⁴³Sc in the f7/2–p3/2–p1/2–f5/2 shell model with a Gaussian force, spin 7/2

⁴³Sc is modelled as one proton and two neutrons outside an inert ⁴⁰Ca core, in the finite basis of the orbits 0f7/2, 1p3/2, 1p1/2 and 0f5/2 at ε = 0, 2.1, 4 and 6.5 MeV. They interact only through the force v exp(−r₁₂²/b²), for oscillator orbitals of length b, with v = −30, −30, 6 and 6 MeV in triplet-even, singlet-even, triplet-odd and singlet-odd states. Bound E, the lowest of the 88 levels with spin I = 7/2.

Bounds are rounded outwards (lower ones down, upper ones up). Gaps come from the printed numbers, and each set of other percentages is rounded to sum to 100%, counting any unlisted rest.

Some diagonal elements of the interaction V, in MeV:
f7/2–f7/2, J = 0…7: −1.79, −0.94, −0.65, −0.77, −0.28, −0.79, −0.14, −1.94
f7/2–p3/2, J = 2…5: −0.67, −0.93, −0.42, −1.92 (T = 0) and −1.10, −0.08, −0.35, 0.22 (T = 1)
p3/2–p3/2, J = 0…3: −1.77, −1.03, −0.44, −1.75
Between J = 0 pairs in f7/2, p3/2, p1/2, f5/2, V ≈ [−1.79, −0.64, −0.49, −1.93; −0.64, −1.77, −1.41, −0.59; −0.49, −1.41, −0.78, −0.37; −1.93, −0.59, −0.37, −1.23].

Average over all determinants of protons (f7/2)¹, neutrons (f7/2)². Pair counts times means of the unrounded V, isospin 0 then 1, are (9/8)·(−1.278) + 1.875·(−0.335) for f7/2–f7/2. With Σε = 0, this centroid, taken without regard to spin, is −2.07.

H is the sum over 3 pairs of V + (ε₁ + ε₂)/2, whose lowest eigenvalues, with their (J, T), are at least −2.650 (0, 1), −2.120 (1, 0), −1.941 (7, 0) and −1.655 (3, 0). So E ≥ 3·(−2.650) ≥ −7.95.

Minimizing ⟨H⟩ over two-body density matrices that obey necessary conditions gives a lower bound. Coupled to good angular momentum, the matrix has 195 entries, with ⟨I²⟩ = 63/4 (which fixes the spin only on average) and ⟨T²⟩ ≥ 3/4. D, Q and G require ⟨O†O⟩ ≥ 0 for O = aa, a†a† and a†a, and T1 and T2 require ⟨O†O + OO†⟩ ≥ 0 for a†a†a† and a†a†a, in blocks labelled by the rank and isospin of O. Where a row's optimum clearly violates a block not yet imposed, one is named.
conditions | blocks, largest size | E ≥ | gap | violated eigenvalue | time
D | 14, 8 | −7.21 | 58% | G(7, 0): −0.031 | 60 ms
DQ | 28, 8 | −7.21 | 58% | G(7, 0): −0.031 | 0.1 s
DG | 30, 13 | −6.44 | 34% | T2(7/2, 1/2): −0.033 | 0.2 s
DQG | 44, 13 | −6.44 | 34% | T2(7/2, 1/2): −0.033 | 0.2 s
+T1 | 63, 61 | −6.44 | 34% | T2(7/2, 1/2): −0.033 | 2 s
+T2 | 84, 183 | −6.20 | 27% | – | 39 s
From above, diagonalization (267 states, 30 ms) gives −5.33. So −6.20 ≤ E ≤ −5.33 MeV, with the lower bound from the +T2 row, whose own certificate isn't printed. Gaps to that upper bound are shares of 3.26 MeV, the trial state's gain below the centroid.

In the trial state, the DQG certificate's squares make up its gap of 1.11 MeV (G 62%, D 38%). Of its 16 G blocks, these matter most. Listed, from unrounded values, are the lowest eigenvalue at the DQ optimum, the MeV lost if the block is dropped, its squares' value in the trial state, and the main transitions in its leading square.
block | eigenvalue | loss | value | transitions
(5, 0) | −0.03 | 0.025 | 0.35 | 39% f5/2→f7/2, 28% f5/2→f5/2, 24% f7/2→f7/2
(1, 0) | −0.03 | 0.014 | 0.08 | 78% f5/2→f5/2, 18% f5/2→f7/2
(2, 0) | −0.03 | 0.010 | 0.11 | 28% f5/2→p1/2, 21% f5/2→p3/2, 17% p1/2→f5/2
(3, 0) | −0.03 | 0.0051 | 0.11 | 46% f5/2→f5/2, 22% f5/2→f7/2, 11% p1/2→f7/2

The orbits' occupations (uncertified), and the number of pairs in the fullest J = 0 isotriplet:
optimum | f7/2 | p3/2 | p1/2 | f5/2 | pairs
DQ | 2.59 | 0.23 | 0.06 | 0.12 | 1.96
DQG | 2.61 | 0.24 | 0.05 | 0.10 | 1.52
+T1 | 2.61 | 0.24 | 0.05 | 0.10 | 1.52
+T2 | 2.63 | 0.22 | 0.05 | 0.10 | 1.28
diagonalization | 2.67 | 0.19 | 0.04 | 0.10 | 0.87

With ⟨H⟩ ≤ −5.33 added, the last rung proves that the lowest state has, on average, 1.76 to 3.00 nucleons in f7/2, 0.00 to 1.00 in p3/2, 0.00 to 0.39 in p1/2 and 0.00 to 0.41 in f5/2.